Anticommutation bounds for the XY model on a 14-site fragment of the honeycomb lattice

With Pauli matrices X, Y, Z on 14 sites, H is the sum of
3XᵢXⱼ + YᵢYⱼ on i–j = 1–2, 1–6, 2–7, 3–4, 3–8, 4–9, 5–6, 6–11, 7–8, 7–12, 8–13, 9–10, 9–14, 11–12, 13–14
Bound its lowest eigenvalue E₀.

Bounds, including those on the stars' eigenvalues, are rounded outwards (lower ones down, upper ones up). Percentages come from the printed bounds.

The 30 terms alone give E₀ ≥ −15×3 − 15×1 = −60. If strings P anticommute in pairs, (Σ cP)² = Σ c². Split H into such groups, and add up their minima:
  3X₁X₂ + Y₁Y₆ ≥ −√10
  Y₁Y₂ + 3X₁X₆ ≥ −√10
  3X₂X₇ + Y₇Y₈ ≥ −√10
  Y₂Y₇ + 3X₇X₈ ≥ −√10
  3X₃X₄ + Y₄Y₉ ≥ −√10
  Y₃Y₄ + 3X₃X₈ ≥ −√10
  Y₃Y₈ + 3X₈X₁₃ ≥ −√10
  3X₄X₉ + Y₉Y₁₀ ≥ −√10
  3X₅X₆ + Y₆Y₁₁ ≥ −√10
  Y₅Y₆ + 3X₆X₁₁ ≥ −√10
  3X₇X₁₂ + Y₁₁Y₁₂ ≥ −√10
  Y₇Y₁₂ + 3X₁₁X₁₂ ≥ −√10
  Y₈Y₁₃ + 3X₁₃X₁₄ ≥ −√10
  3X₉X₁₀ + Y₉Y₁₄ ≥ −√10
  3X₉X₁₄ + Y₁₃Y₁₄ ≥ −√10
So E₀ ≥ −15×√10 ≥ −47.435.

Or split H into stars, each with half of each of one site's bonds. Their lowest eigenvalues are at least −3.163 for {1,2,3,4,11,12,13,14}, −2 for {5,10} and −4.646 for {6,7,8,9}, so E₀ ≥ −47.888.

From above, take a stabilizer state with X₁X₂ = X₁X₆ = X₂X₇ = X₃X₄ = X₃X₈ = X₄X₉ = X₅X₆ = X₆X₁₁ = X₇X₈ = X₇X₁₂ = X₈X₁₃ = X₉X₁₀ = X₉X₁₄ = −1. Then X₁₁X₁₂ = X₁X₂·X₁X₆·X₂X₇·X₆X₁₁·X₇X₁₂ = −1 and X₁₃X₁₄ = X₃X₄·X₃X₈·X₄X₉·X₈X₁₃·X₉X₁₄ = −1. The other 15 terms average 0, as each anticommutes with one of these (Y₁Y₂ with X₁X₆, Y₁Y₆ with X₁X₂, Y₂Y₇ with X₁X₂, Y₃Y₄ with X₃X₈, Y₃Y₈ with X₃X₄, Y₄Y₉ with X₃X₄, Y₅Y₆ with X₁X₆, Y₆Y₁₁ with X₁X₆, …). So E₀ ≤ −15×3 = −45.

A Lanczos vector on 16,384 states certifies E₀ ≤ −45.99512. Relative to that upper bound, the groups are 3.1% off, the stars 4.1% and the stabilizer state 2.2%. A moment bound minimizes ⟨H⟩ requiring only ⟨O†O⟩ ≥ 0, for O in the span of 1 and:
  the 42 single Paulis (84 moments after symmetry): no gain over −60
  the 30 terms, knowing only which anticommute (Lovász): E₀ ≥ −47.435, 3.1% off
  the terms, with their true products (102 moments): E₀ ≥ −47.435, 3.1% off
  + all strings on a site or bond (474 moments, 0.2 s): E₀ ≥ −46.259, 0.57% off
  + products of touching terms (937 moments, 1 s): E₀ ≥ −46.009, 0.030% off
  + products of any two terms (3558 moments, 86 s): E₀ ≥ −45.9955, <0.001% off

Uncertified means of each type of term:
term | Lovász | last relaxation | a ground state
XX | −0.949 | −0.977 | −0.977
YY | −0.316 | −0.134 | −0.134